Order of two Bloch levels at Γ in an orthorhombic lattice with space group Pnma

A particle in the infinite continuum has H = −∇² + V, with

V = 0.5 C₁ + 0.8 C₂ + 0.8 C₃
C₁ = sin y sin z
C₂ = sin x sin y cos z
C₃ = sin 2x sin y

The coordinates are the phases bᵢ·r of the cell's reciprocal basis, so ∇² = ∂x² + 1.5∂y² + 2∂z², with energies in units of ħ²b₁²/2m. Reciprocal vectors G = (h, j, l) have integer entries, and |G|² = h² + 1.5j² + 2l².

At Bloch vector k = (0, 0, 0), sector A is even under (x, y, z) → (x, −y + π, z) and (−x, y + π, −z), and odd under (−x + π, y + π, z + π). Sector B is even under (−x + π, y + π, z + π) and (x, −y + π, z), and odd under (−x, −y, −z). Bound their lowest levels, E_A and E_B, and Δ = E_B − E_A.

Bounds are rounded outwards (lower ones down, upper ones up). Percentages, and bounds on Δ for this V, come from the printed numbers.

Term by term V ≥ −(0.5×1 + 0.8×1 + 0.8×1) = −2.1, and subdividing the cell proves V ≥ v = −1.59.

Sector A has symmetrized waves of kinetic energy 1, 2, 2.5, …, of which 14 are needed.

function | kinetic energy t | mean square
f₁ = cos x | 1 | 1/2
f₂ = cos z | 2 | 1/2
f₃ = sin x sin y | 2.5 | 1/4
f₄ = sin x sin z | 3 | 1/4
f₅ = cos x sin y sin z | 4.5 | 1/8
f₆ = cos 2x cos z | 6 | 1/4
f₇ = cos x cos 2y | 7 | 1/4
f₈ = sin 2x sin y cos z | 7.5 | 1/8
f₉ = cos 2y cos z | 8 | 1/4
f₁₀ = cos 3x | 9 | 1/2
f₁₁ = sin x cos 2y sin z | 9 | 1/8
f₁₂ = sin 3x sin y | 10.5 | 1/4
f₁₃ = cos 2x cos 2y cos z | 12 | 1/8
f₁₄ = cos 3x cos 2y | 15 | 1/4

C₁f₁ = f₅
C₂f₁ = (1/2) f₈
C₃f₁ = (1/2) f₃ + (1/2) f₁₂
Vf₁ = 0.4 f₃ + 0.5 f₅ + 0.4 f₈ + 0.4 f₁₂
C₁f₃ = (1/2) f₄ − (1/2) f₁₁
C₂f₃ = (1/4) f₂ − (1/4) f₆ − (1/4) f₉ + (1/4) f₁₃
C₃f₃ = (1/4) f₁ − (1/4) f₇ − (1/4) f₁₀ + (1/4) f₁₄
Vf₃ = 0.2 f₁ + 0.2 f₂ + 0.25 f₄ − 0.2 f₆ − 0.2 f₇ − 0.2 f₉ − 0.2 f₁₀ − 0.25 f₁₁ + 0.2 f₁₃ + 0.2 f₁₄

So f₁ has energy θ = 1, and squared couplings (after normalization) w₃ = 0.4²/2 = 0.08, w₅ = 0.5²/4 = 0.0625, w₈ = 0.4²/4 = 0.04 and w₁₂ = 0.4²/2 = 0.08. Orthogonal to f₁ and f₃, H ≥ t + v ≥ 2 − 1.59 = 0.41. So E = 0.367 is a lower bound if the Schur complement of H − E on f₁ and f₃ is nonnegative. Each other function lowers that by at most the product of its couplings over t + v − E, which leaves 1/2 × [[a, b], [b, c]], with
a = 0.633 − 0.0625/2.543 − 0.04/5.543 − 0.08/8.543 ≥ 0.5918
c = 1.0665 − 0.04/0.043 − 0.03125/1.043 − 0.02/4.043 − 0.02/5.043 − 0.02/6.043 − 0.055625/7.043 − 0.01/10.043 − 0.02/13.043 ≥ 0.0836
b = 0.2
As a > 0 and ac ≥ b², E_A ≥ 0.367. From above, f₁ + u f₃ has energy (1 + 0.4 u + 1.25 u²)/(1 + 0.5 u²), and u = −0.26 gives E_A ≤ 0.949.

Sector B starts at t = 1, 2.5, 3, …, of which 13 are needed.

function | t | mean square
g₁ = sin x | 1 | 1/2
g₂ = cos x sin y | 2.5 | 1/4
g₃ = cos x sin z | 3 | 1/4
g₄ = sin y cos z | 3.5 | 1/4
g₅ = sin x sin y sin z | 4.5 | 1/8
g₆ = sin 2x cos z | 6 | 1/4
g₇ = sin x cos 2y | 7 | 1/4
g₈ = cos 2x sin y cos z | 7.5 | 1/8
g₉ = sin 3x | 9 | 1/2
g₁₀ = cos x cos 2y sin z | 9 | 1/8
g₁₁ = cos 3x sin y | 10.5 | 1/4
g₁₂ = sin 2x cos 2y cos z | 12 | 1/8
g₁₃ = sin 3x cos 2y | 15 | 1/4

C₁g₁ = g₅
C₂g₁ = (1/2) g₄ − (1/2) g₈
C₃g₁ = (1/2) g₂ − (1/2) g₁₁
Vg₁ = 0.4 g₂ + 0.4 g₄ + 0.5 g₅ − 0.4 g₈ − 0.4 g₁₁
C₁g₂ = (1/2) g₃ − (1/2) g₁₀
C₂g₂ = (1/4) g₆ − (1/4) g₁₂
C₃g₂ = (1/4) g₁ − (1/4) g₇ + (1/4) g₉ − (1/4) g₁₃
Vg₂ = 0.2 g₁ + 0.25 g₃ + 0.2 g₆ − 0.2 g₇ + 0.2 g₉ − 0.25 g₁₀ − 0.2 g₁₂ − 0.2 g₁₃

Here θ = 1, and w₂ = 0.4²/2 = 0.08, w₄ = 0.4²/2 = 0.08, w₅ = 0.5²/4 = 0.0625, w₈ = 0.4²/4 = 0.04 and w₁₁ = 0.4²/2 = 0.08. Keeping g₁ and g₂, with E = 0.825 below 3 − 1.59:
a = 0.175 − 0.08/1.085 − 0.0625/2.085 − 0.04/5.085 − 0.08/8.085 ≥ 0.0535
c = 0.8375 − 0.03125/0.585 − 0.02/3.585 − 0.02/4.585 − 0.055625/6.585 − 0.01/9.585 − 0.02/12.585 ≥ 0.763
b = 0.2
As a > 0 and ac ≥ b², E_B ≥ 0.825. From above, g₁ + u g₂ has energy (1 + 0.4 u + 1.25 u²)/(1 + 0.5 u²), and u = −0.26 gives E_B ≤ 0.949.

So far −0.124 ≤ Δ ≤ 0.582, which leaves the order open. Now let P project on a sector's n functions of least kinetic energy, listed above or not. Ritz's upper bound ignores the rest. Schur's lower bound keeps the couplings to them, but lowers V to −1.59 among them. Aronszajn's lowers W = V + 1.59 ≥ 0 to WP(PWP)⁻¹PW, and also bounds the second level, which Temple's inequality needs.

sector | n | Ritz (upper) | Schur | Aronszajn | Temple | (upper − best lower)/splitting | time
A | 1 | 1.00 | 0.40 | 0.40 | no bound | 2229% | 4 ms
A | 3 | 0.946 | 0.890 | 0.893 | 0.510 | 197% | 4 ms
A | 7 | 0.927 | 0.905 | 0.906 | 0.778 | 78% | 4 ms
A | 16 | 0.90969 | 0.90935 | 0.90936 | 0.90531 | 1.2% | 5 ms
A | 36 | 0.909404 | 0.909391 | 0.909391 | 0.909130 | 0.048% | 7 ms
A | 80 | 0.90939252 | 0.90939248 | 0.90939248 | 0.90939161 | 0.00015% | 15 ms
B | 1 | 1.00 | 0.61 | 0.66 | −1.07 | 1263% | 4 ms
B | 3 | 0.95 | 0.82 | 0.83 | 0.69 | 446% | 4 ms
B | 7 | 0.898 | 0.878 | 0.879 | 0.811 | 71% | 4 ms
B | 17 | 0.88268 | 0.88245 | 0.88245 | 0.88071 | 0.85% | 5 ms
B | 38 | 0.882483 | 0.882471 | 0.882472 | 0.882328 | 0.041% | 7 ms
B | 84 | 0.88247261 | 0.88247259 | 0.88247259 | 0.88247238 | 7.4×10⁻⁵% | 16 ms

Hence −0.02691993 ≤ Δ ≤ −0.02691987, and B is lower. Among all the levels at this k (uncertified), E_A is band 3 and E_B is band 2.

First-order perturbation theory gives Δ = 0, missing the splitting. Second order gives 1 − 0.08/1.5 − 0.0625/3.5 − 0.04/6.5 − 0.08/9.5 ≈ 0.914235 for A, which is provably too high, by about 18% of |Δ|. For B it gives 1 − 0.08/1.5 − 0.08/2.5 − 0.0625/3.5 − 0.04/6.5 − 0.08/9.5 ≈ 0.882235, which is provably too low, by about 0.88% of |Δ|.

By Hellmann–Feynman, ⟨C⟩ is a level's slope in that term's amplitude. Every term has mean 0 in f₁ and g₁. The means in the converged states are uncertified, and the last column is proved.

term | mean in state A | in state B | Δ without the term
C₁ | −0.08 | −0.08 | [−0.0273, −0.0272]
C₂ | −0.03 | −0.09 | [−0.000001, 0.000001]
C₃ | −0.16 | −0.15 | [−0.0316, −0.0315]